Exactly solvable pieces for the spin-3/2 Heisenberg model on an eight-coordinated tetragonal net, J = (3/4, −1)

Spins 3/2 sit on an infinite eight-coordinated tetragonal net. Its 3D cell has two sites (A1, A2), and A1(0,0,1) is A1 shifted by (0,0,1) cells. Each cell's eight bonds form two symmetry classes:
class 1, J₁ = 3/4: A1–A1(0,0,1), A1–A1(1,1,1), A2–A2(1,0,1), A2–A2(0,1,1) (making sheets)
class 2, J₂ = −1: A1–A2, A1–A2(−1,0,0), A1–A2(0,1,0), A1–A2(−1,1,0) (making sheets)
H = Σ J Sᵢ·Sⱼ counts each bond once, with ħ = 1. Bound the ground-state energy per site, e.

Decimal bounds are rounded outwards (lower ones down, upper ones up). Gaps and percentages come from the printed numbers.

Let cₖ be the mean of ⟨S·S⟩ over class k. The classes have 2 and 2 bonds per site, so e = (3/2)c₁ − 2c₂. An operator inequality on a small piece, averaged over its symmetry copies, constrains c₁ and c₂ in any state. Minimizing e under such constraints gives a lower bound. A piece's sites are numbered as listed, and a sum of spins shares its letter with its quantum number.

Single bonds allow −15/4 ≤ c₁, c₂ ≤ 9/4, so e ≥ −81/8, with the optimum c = (−15/4, 9/4).

Stars.
(a) On the four-arm star {A1, A1(0,0,1), A1(0,0,−1), A1(1,1,1), A1(−1,−1,−1)}, K = S₂+S₃+S₄+S₅ and T = S₁+K give S₁·K = (1/2)T(T+1) − (1/2)K(K+1) − 15/8, with minimum −21/2 at (K, T) = (6, 9/2) (next −9 at (5, 7/2), then −15/2 at (4, 5/2)). Its four bonds of class 1 give 4c₁ ≥ −21/2, which the last optimum's −15 violates.
By c₂ ≤ 9/4 and (a), e = 2(−c₂) + (3/8)(4c₁) ≥ −9/2 − 63/16 = −135/16, now at c = (−21/8, 9/4).

Complete multipartite pieces.
(b) On the square {A1, A1(1,1,0), A1(0,0,−1), A1(1,1,1)} (opposite corners first), K = S₁+S₂, L = S₃+S₄ and T = K+L give K·L = (1/2)T(T+1) − (1/2)L(L+1) − (1/2)K(K+1), with minimum −12 at (K, L, T) = (3, 3, 0) (next −11 at (3, 3, 1)). Its four bonds of class 1 give 4c₁ ≥ −12, which the last optimum's −21/2 satisfies.
They gain nothing, as c = (−21/8, 9/4) still satisfies all 4 inequalities kept for these pieces. The others aren't listed here.

Trial states give upper bounds.
Put the whole cell up, reversing with each step along the third axis. Then 4 of 4 and 0 of 4 bonds are antiparallel, so c = (−9/4, 9/4) and e ≤ −63/8 = −7.875.
On each antiparallel bond, with i up and j down, now apply exp(−2iθ SˣᵢSʸⱼ), and write s = sin θ, u = cos θ. These gates commute, and a partner of spin S shortens a site's mean spin by u^(2S). Summing 2S over a site's partners gives m = 12. With g = uᵐ⁻¹, a gated bond's ⟨S·S⟩ is multiplied by gᵢgⱼ + s(gᵢ + gⱼ), and any other's by u^(2S) for each partner that its ends don't share:
  c₁ = −(9/4)u²² − (9/2)su¹¹
  c₂ = (9/4)u²⁴
At s = 0.04, c ≈ (−2.3891, 2.2072) and e ≤ −7.9980.

Each row keeps the pieces above it, except in the last column. Gaps run from the exact fractions above to the −7.9980 of the gated state, relative to its magnitude.
pieces added | inequalities kept for these pieces (the strongest for each left side) | e ≥ | gap | e ≥ from these and single bonds
single bonds | 4 | −10.1250 | 27% | −10.1250
stars | 7 | −8.4375 | 5.5% | −8.4375
complete multipartite pieces | 4 | −8.4375 | 5.5% | −9.0000
The last column also rests on:
  for complete multipartite pieces, e = 2(−c₂) + (3/8)(4c₁) ≥ −9/2 − 9/2 = −9
Of the inequalities kept in all rows together, nine aren't printed above, as no bound in the table needs them.

So −8.4375 ≤ e ≤ −7.9980. The gated state leaves slack 0.0428 in c₂ ≤ 9/4 and 0.9436 in (a). Multiplied by 2 and 3/8, that is 19% and 81% of the gap of 0.4395. With e ≤ −7.9980, the inequalities above force −2.625 ≤ c₁ ≤ −2.332; c₂ ≥ 2.030. Separable pairs have c₁ ≥ −9/4, so there are entangled bonds in class 1.